A lower bound worked in full for HPNH⁺ with its H1–N–P–H2 dihedral at 90°, (3e, 3o)

The model geometry is planar Cs, with these bond lengths in Å: P–N 1.53; N–H1 1.03; P–H2 1.46. Angles: H1–N–P 152°, H2–P–N 100°. Dihedral: H1–N–P–H2 180°. From there the two halves turn rigidly about P–N, until the dihedral H1–N–P–H2 is 90°. H is the Coulomb Hamiltonian of 3 electrons in the 3 natural orbitals of a doublet CASSCF/cc-pVDZ solution, with 10 inner orbitals kept full.

Orbitals (main atomic weights):
1: π(P–N); N 2p 67%, P 3p 26%
2: on N; N 2p 87%
3: π*(P–N); P 3p 63%, N 2p 26%

With E_pq = Σ_σ a†_pσ a_qσ, and leaving out the constant energy of the nuclei and inner orbitals, H = Σ h_pq E_pq + ½ Σ (pq|rs)(E_pq E_rs − δ_qr E_ps). The integrals below, rounded to whole millihartrees (mEh), define this finite model, whose lower bounds say nothing about the continuum. Those not related to them by permutation symmetry are zero.
h₁₁ = −1793, h₂₂ = −1748, h₃₃ = −1316, h₁₂ = 3, h₁₃ = −277, h₂₃ = 2
(11|11) = 534, (22|22) = 595, (33|33) = 475, (11|22) = 501, (11|33) = 480, (22|33) = 448
(12|12) = 27, (13|13) = 151, (23|23) = 15
(11|12) = −2, (11|13) = 129, (11|23) = −2, (12|13) = −2, (12|22) = −1, (12|23) = 15, (13|22) = 143, (13|23) = 1, (13|33) = 75, (22|23) = −2, (23|33) = −2

Enclose its lowest doublet energy E by a trial state and a certificate short enough to check.

Energy bounds are rounded outwards (lower ones down, upper ones up), and floors on eigenvalues and the certificate's constant are rounded down. Gaps come from the printed energies.

The determinant Φ with occupations |210⟩ has E₀ = 2h₁₁ + h₂₂ + (11|11) + 2(11|22) − (12|12) = −3825. These orthogonal functions have its spin:
E₃₁²Φ/2, with coupling to Φ (13|13) = 151, lies −2h₁₁ + 2h₃₃ − (11|11) + (33|33) − 2(11|22) + 2(22|33) + (12|12) − (23|23) = 801 above it
E₃₂E₂₁Φ, with squared norm 2 and coupling to Φ h₁₃ + (11|13) + (12|23) + (13|22) = 10
On Φ and these, H − E₀ has the lower triangle [0; 151, 801; 10, −89, 646]. The coefficients 1, −0.19, −0.04 give E ≤ −3825 − 29.5831/1.0393 ≤ −3853.46. Full CI, which is numerically exact, gives E ≤ −3854.072, so the correlation energy E₀ − E is 29.072 mEh.

On 3 electrons, H is a sum over pairs of K = (h + h′)/2 + v, where h and h′ act on the pair's two electrons and v is their repulsion. A doublet has on average 1.5 singlet and 1.5 triplet pairs. Each costs at least K's lowest eigenvalue for its spin (the D condition). The normalized pair 11 has 2×(−1793)/2 + 534 = −1259.0, and 12 has (−1793 − 1748)/2 + 501 ± 27. Here are K's blocks, as rounded lower triangles, each with a floor on its eigenvalues that was proved by exact elimination.
Singlet 11, 12, 13, 22, 23, 33: [−1259.0; −0.7, −1242.5; −13.4, −3.0, −923.5; 27.0, 0.7, 21.2, −1153.0; −2.8, 19.5, 2.5, −1.4, −1069.0; 151.0, 1.4, −89.8, 15.0, −1.4, −841.0] ≥ −1311.1
Triplet 12, 13, 23: [−1296.5; 1.0, −1225.5; 10.5, 0.5, −1099.0] ≥ −1297.1
So E ≥ −1.5×1311.1 − 1.5×1297.1 = −3912.3, a gap of 200% of the correlation energy.

Holes give the Q condition. The full shell has the Fock elements F₁₁ = −1793 + 534 + 2×501 − 27 + 2×480 − 151 = 525, F₂₂ = −1748 + 595 + 2×501 − 27 + 2×448 − 15 = 703, F₃₃ = −1316 + 475 + 2×480 − 151 + 2×448 − 15 = 849, F₁₂ = −1, F₁₃ = 198 and F₂₃ = −4, and the energy tr(h + F) = −2780. Its 3 holes have −F for h and the same repulsion, and form 1.5 singlet and 1.5 triplet pairs.
Singlet 11, 12, 13, 22, 23, 33: [9.0; −2.1, −86.0; 42.4, −2.0, −56.0; 27.0, −0.7, 21.2, −108.0; −2.8, 59.0, 1.5, 0, −313.0; 151.0, 1.4, −33.9, 15.0, 0, −374.0] ≥ −432.3
Triplet 12, 13, 23: [−140.0; 2.0, −358.0; −29.0, −0.5, −343.0] ≥ −358.1
So E ≥ −2780 − 1.5×432.3 − 1.5×358.1 = −3965.6, a gap of 384%.

Subtracting squares first does better. Let γ_pq = ⟨E_pq⟩ and Γ_pq,rs = Σ_στ ⟨a†_pσ a†_qτ a_sτ a_rσ⟩ = Γ_qp,sr = Γ_rs,pq in a real state, so that ⟨H⟩ = Σ h_pq γ_pq + ½ Σ (pr|qs) Γ_pq,rs. ‖B‖² is ⟨B†B⟩ summed over any spin components, P†_pq = a†_p↑a†_q↓ + a†_q↑a†_p↓ (one term if p = q), and σ_pq = a†_p σ a_q with Pauli's matrices.
s₁ = ‖σ₁₃ − 0.18σ₃₁ − 0.06σ₂₂‖² = 0.0972γ₁₁ + 0.0108γ₂₂ + 3γ₃₃ − 2.0648Γ₁₃,₁₃ − 1.0324Γ₁₃,₃₁ − 0.0108Γ₂₂,₂₂ + 1.08Γ₁₁,₃₃ + 0.1968Γ₁₂,₂₃ + 0.0984Γ₁₂,₃₂
s₂ = ‖P†₁₂ + 0.12P†₂₃ + 0.03P†₁₃‖² = 2.0306 − 1.0009γ₁₁ − 1.0144γ₂₂ − 0.0153γ₃₃ − 0.0072γ₁₂ − 0.24γ₁₃ − 0.06γ₂₃ + Γ₁₂,₁₂ + Γ₁₂,₂₁ + 0.0009Γ₁₃,₁₃ + 0.0009Γ₁₃,₃₁ + 0.0144Γ₂₃,₂₃ + 0.0144Γ₂₃,₃₂ + 0.06Γ₁₂,₁₃ + 0.24Γ₁₂,₂₃ + 0.06Γ₁₂,₃₁ + 0.24Γ₁₂,₃₂ + 0.0072Γ₁₃,₂₃ + 0.0072Γ₁₃,₃₂
s₃ = ‖P†₁₃ + 0.14P†₁₁‖² = 2.0196 − 1.0196γ₁₁ − γ₃₃ − 0.28γ₁₃ + 0.0098Γ₁₁,₁₁ + Γ₁₃,₁₃ + Γ₁₃,₃₁ + 0.28Γ₁₁,₁₃
s₄ = ‖P†₂₂ + 0.29P†₁₁ + 0.05P†₃₃‖² = 1.0866 − 0.0841γ₁₁ − γ₂₂ − 0.0025γ₃₃ + 0.04205Γ₁₁,₁₁ + 0.5Γ₂₂,₂₂ + 0.00125Γ₃₃,₃₃ + 0.29Γ₁₁,₂₂ + 0.0145Γ₁₁,₃₃ + 0.05Γ₂₂,₃₃
s₅ = ‖P†₁₃ − 0.03P†₁₂ + 0.02P†₂₃‖² = 2.0026 − 1.0009γ₁₁ − 0.0013γ₂₂ − 1.0004γ₃₃ − 0.04γ₁₂ + 0.0012γ₁₃ + 0.06γ₂₃ + 0.0009Γ₁₂,₁₂ + 0.0009Γ₁₂,₂₁ + Γ₁₃,₁₃ + Γ₁₃,₃₁ + 0.0004Γ₂₃,₂₃ + 0.0004Γ₂₃,₃₂ − 0.06Γ₁₂,₁₃ − 0.0012Γ₁₂,₂₃ − 0.06Γ₁₂,₃₁ − 0.0012Γ₁₂,₃₂ + 0.04Γ₁₃,₂₃ + 0.04Γ₁₃,₃₂

In ⟨H⟩ − 126.7s₁ − 13.3s₂ − 46.5s₃ − 76s₄ − 36.8s₅, these coefficients change:
constant: −2.0306×13.3 − 2.0196×46.5 − 1.0866×76 − 2.0026×36.8 ≥ −277.2
γ₁₁: −1793 − 0.0972×126.7 + 1.0009×13.3 + 1.0196×46.5 + 0.0841×76 + 1.0009×36.8 ≈ −1701.37
γ₂₂: −1748 − 0.0108×126.7 + 1.0144×13.3 + 76 + 0.0013×36.8 ≈ −1659.83
γ₃₃: −1316 − 3×126.7 + 0.0153×13.3 + 46.5 + 0.0025×76 + 1.0004×36.8 ≈ −1612.39
γ₁₂: 6 + 0.0072×13.3 + 0.04×36.8 ≈ 7.57
γ₁₃: −554 + 0.24×13.3 + 0.28×46.5 − 0.0012×36.8 ≈ −537.83
γ₂₃: 4 + 0.06×13.3 − 0.06×36.8 = 2.59
Γ₁₁,₁₁: 267 − 0.0098×46.5 − 0.04205×76 ≈ 263.35
Γ₁₂,₁₂: 501 − 13.3 − 0.0009×36.8 ≈ 487.67
Γ₁₂,₂₁: 27 − 13.3 − 0.0009×36.8 ≈ 13.67
Γ₁₃,₁₃: 480 + 2.0648×126.7 − 0.0009×13.3 − 46.5 − 36.8 ≈ 658.3
Γ₁₃,₃₁: 151 + 1.0324×126.7 − 0.0009×13.3 − 46.5 − 36.8 ≈ 198.49
Γ₂₂,₂₂: 297.5 + 0.0108×126.7 − 0.5×76 ≈ 260.87
Γ₂₃,₂₃: 448 − 0.0144×13.3 − 0.0004×36.8 ≈ 447.79
Γ₂₃,₃₂: 15 − 0.0144×13.3 − 0.0004×36.8 ≈ 14.79
Γ₃₃,₃₃: 237.5 − 0.00125×76 ≈ 237.41
Γ₁₁,₁₃: 258 − 0.28×46.5 = 244.98
Γ₁₁,₂₂: 27 − 0.29×76 = 4.96
Γ₁₁,₃₃: 151 − 1.08×126.7 − 0.0145×76 ≈ 13.06
Γ₁₂,₁₃: −4 − 0.06×13.3 + 0.06×36.8 = −2.59
Γ₁₂,₂₃: 30 − 0.1968×126.7 − 0.24×13.3 + 0.0012×36.8 ≈ 1.92
Γ₁₂,₃₁: −4 − 0.06×13.3 + 0.06×36.8 = −2.59
Γ₁₂,₃₂: 286 − 0.0984×126.7 − 0.24×13.3 + 0.0012×36.8 ≈ 270.38
Γ₁₃,₂₃: −0.0072×13.3 − 0.04×36.8 ≈ −1.57
Γ₁₃,₃₂: 2 − 0.0072×13.3 − 0.04×36.8 ≈ 0.43
Γ₂₂,₃₃: 15 − 0.05×76 = 11.2
Sharing each, unrounded, among its equal moments gives new integrals, and a new K.
Singlet 11, 12, 13, 22, 23, 33: [−1174.67; −0.15, −1179.26; −16.93, −1.94, −800.09; 4.96, 1.26, 21.21, −1138.09; −2.83, 1.69, 1.32, −1.91, −1173.52; 13.06, 1.41, −84.09, 11.20, −1.91, −1137.58] ≥ −1179.85
Triplet 12, 13, 23: [−1206.60; 0.65, −1197.07; 0.22, 0.89, −1203.11] ≥ −1206.66
So E ≥ −277.2 − 1.5×1179.85 − 1.5×1206.66 ≥ −3856.97, a gap of 10%, and with the short trial state −3856.97 ≤ E ≤ −3853.46.

What each square buys, with the weights optimized afresh each time:
square | E ≥ with those up to it | E ≥ with all but it
s₁ | −3876.1 | −3877.4
s₂ | −3864.3 | −3862.1
s₃ | −3863.0 | −3858.8
s₄ | −3858.5 | −3863.0
s₅ | −3857.0 | −3858.5

A semidefinite program over all squares of aa, a†a† and a†a (DQG) certifies −3854.622 (a gap of 1.9%, in 0.04 s). Adding T1 and T2′, the sums of two squares of cubic operators whose three-electron terms cancel, gives −3854.073 (exact but for rounding).